Onsager's bound for 100 ions in a quartic trap

100 classical point ions move in three dimensions, each of charge q = 1. A pair at distance r has the energy qq′/r, and the trap gives each particle ρ⁴/4 + 2ρ²/2, where ρ is its distance from the centre. Enclose the lowest energy E₀.

Bounds are rounded outwards (lower ones down, upper ones up). Gaps come from the printed bounds.

Onsager's idea is to smear each charge over a ball of radius a. By Newton's theorem that can only lower the repulsions, and it adds the self-energy 3q²/(5a). The result is a charged fluid, whose energy is convex in its density, so it can't lie below the fluid's equilibrium.

Averaging over the ball takes ρ² to ρ² + (3/5)a² and ρ⁴ to ρ⁴ + 2a²ρ² + (3/7)a⁴. With a = 0.5 (the best in a scan by steps of 0.01), a ball in the well W = ρ⁴/4 + 1.75ρ²/2 thus has the true trap energy plus 0.13795. In equilibrium Gauss's law puts the charge y = ρ²W′ = ρ⁵ + 1.75ρ³ within ρ, so the fluid runs from ρ = 0 to R = 2.38023, where y = 100. Its energy ∫ (y/ρ + W) dy is the rise of 0.694444ρ⁹ + 2.8125ρ⁷ + 2.75625ρ⁵ between them, which is 3130.97 with the unrounded edges and coefficients. Correcting 100 trap energies, and removing 100 self-energies of 1.2000, gives E₀ ≥ 2997.17. These other radii do worse:
a | coefficient of ρ²/2 | outer edge | self-energy | lower bound
0.2 | 1.96 | 2.365 | 3 | 2869.1
0.3 | 1.91 | 2.369 | 2 | 2956.6
0.4 | 1.84 | 2.374 | 1.5 | 2989.3
0.6 | 1.64 | 2.388 | 1 | 2990.3
0.7 | 1.51 | 2.397 | 0.8571 | 2973.3
0.9 | 1.19 | 2.421 | 0.6667 | 2916.8
In every row, the inner edge is 0.

The best of 300 numerical descents gives 2997.17 ≤ E₀ ≤ 3001.90. Its particles lie at these ρ:
fluid | crystal | 2a | median distance to the nearest particle
0.00–2.38 | 17 at 1.21–1.24, 83 at 2.01–2.08 | 1.00 | 0.80

Overlapping balls account for 12.4% of the gap (uncertified, from unrounded values): 277 pairs within 1.00, the closest at 0.77. The rest is the smeared crystal's energy above the fluid's. Relative to the correlation energy, 177.3, by which the crystal undercuts the 3179.17 of a fluid in the true trap, the gap is 2.7%.